7 repelling beads joined by 11 springs

Classical beads a to g move in three dimensions. Each of the springs ab, ag, bc, bd, bg, cd, cg, de, dg, ef, fg has the energy r²/2, and each of the 21 pairs of beads adds 1/r, r being their distance. Springs can cross. Enclose the lowest energy E₀.

Bounds are rounded outwards (lower ones down, upper ones up), the best c down, and energies in other dimensions up. Gaps come from the printed bounds.

For any w > 0, 1/r ≥ m(w) − wr²/2 with m = (3/2)w^(1/3), and equality at w = 1/r³. Giving each pair a weight w leaves Σ m(w) plus a quadratic form in the positions, with the matrix Ω = L − L(w), where L is the springs' graph Laplacian and L(w) that of the weights. So Ω ⪰ 0 proves E₀ ≥ Σ m(w).

Equal weights. The degrees are 2, 4, 3, 4, 2, 2, 5, and det(λ − L) = λ(λ⁶ − 22λ⁵ + 192λ⁴ − 844λ³ + 1953λ² − 2234λ + 973). Its lowest nonzero root, 1.1227, must cover the eigenvalue 7w of L(w), so w = 0.1603 (rounded down) and E₀ ≥ 17.11.

Paths. There are 11, 9, 1 pairs at graph distances D = 1, 2, 3. Try w = c/D³. By Cauchy–Schwarz a pair's r² is at most D times the sum of r² along a shortest path, so it loads each spring there by c/D², shared equally among such paths. The loads, divided by c, are
fg: 1 + 4/4 + (1/3)/9 = 2.037
de: 1 + 3/4 + (2/3)/9 = 1.8241
ag: 1 + 2/4 + (2/3)/9 = 1.5741
bd dg: 1 + (3/2)/4 + (1/3)/9 = 1.412
cg: 1 + (3/2)/4 = 1.375
ab ef: 1 + 1/4 + (1/3)/9 = 1.287
bg cd: 1 + 1/4 = 1.25
bc: 1 + (1/2)/4 = 1.125
Loads up to 1 keep Ω ⪰ 0, so c ≈ 0.4909. The unrounded c gives m ≈ 1.1833, 0.5916, 0.3944 and E₀ ≥ 18.73. Testing Ω directly allows c = 0.6351, for 20.41.

Free weights. E is convex in the Gram matrix of the beads, so its minimum in 6 dimensions is easy to find, and its unrounded distances give the best w, here rounded down.
pairs | D | r | w | m
ab | 1 | 1.094 | 0.763 | 1.3707
ag | 1 | 1.221 | 0.549 | 1.2282
bc | 1 | 0.999 | 1 | 1.5000
bd | 1 | 1.191 | 0.592 | 1.2595
bg | 1 | 0.990 | 1.03 | 1.5149
cd | 1 | 1.042 | 0.883 | 1.4391
cg | 1 | 1.174 | 0.617 | 1.2770
de | 1 | 1.286 | 0.469 | 1.1654
dg | 1 | 1.067 | 0.822 | 1.4051
ef | 1 | 1.115 | 0.72 | 1.3444
fg | 1 | 1.369 | 0.39 | 1.0959
ac | 2 | 1.841 | 0.16 | 0.8143
ad | 2 | 2.046 | 0.116 | 0.7315
af | 2 | 2.408 | 0.0716 | 0.6229
be | 2 | 2.372 | 0.0749 | 0.6323
bf | 2 | 2.267 | 0.0858 | 0.6616
ce | 2 | 2.194 | 0.0947 | 0.6837
cf | 2 | 2.234 | 0.0896 | 0.6712
df | 2 | 1.621 | 0.234 | 0.9243
eg | 2 | 1.809 | 0.168 | 0.8277
ae | 3 | 2.938 | 0.0394 | 0.5104
Ω has the diagonal 0.301, 0.454, 0.156, 0.884, 0.434, 0.409, 1.424, and exact elimination finds only the positive pivots 0.301, 0.268, 0.01, 0.387, 0.005, 0.004. So E₀ ≥ 21.680. Weights of 14 digits (<0.01 s) give 21.690183, and with the best of 150 descents in 3D,
21.690183 ≤ E₀ ≤ 21.690184.

Relative to the upper bound, the gap is 21% with equal weights, 14% with paths, 5.9% with the best c and under 0.0001% with free weights. The relaxed optimum spans 3 dimensions (numerically), with Σx² = 6.21, 2.29, 0.489 along its principal axes. The best energies found in 1D (24.8803) and in 2D (21.7876) obey the same bound.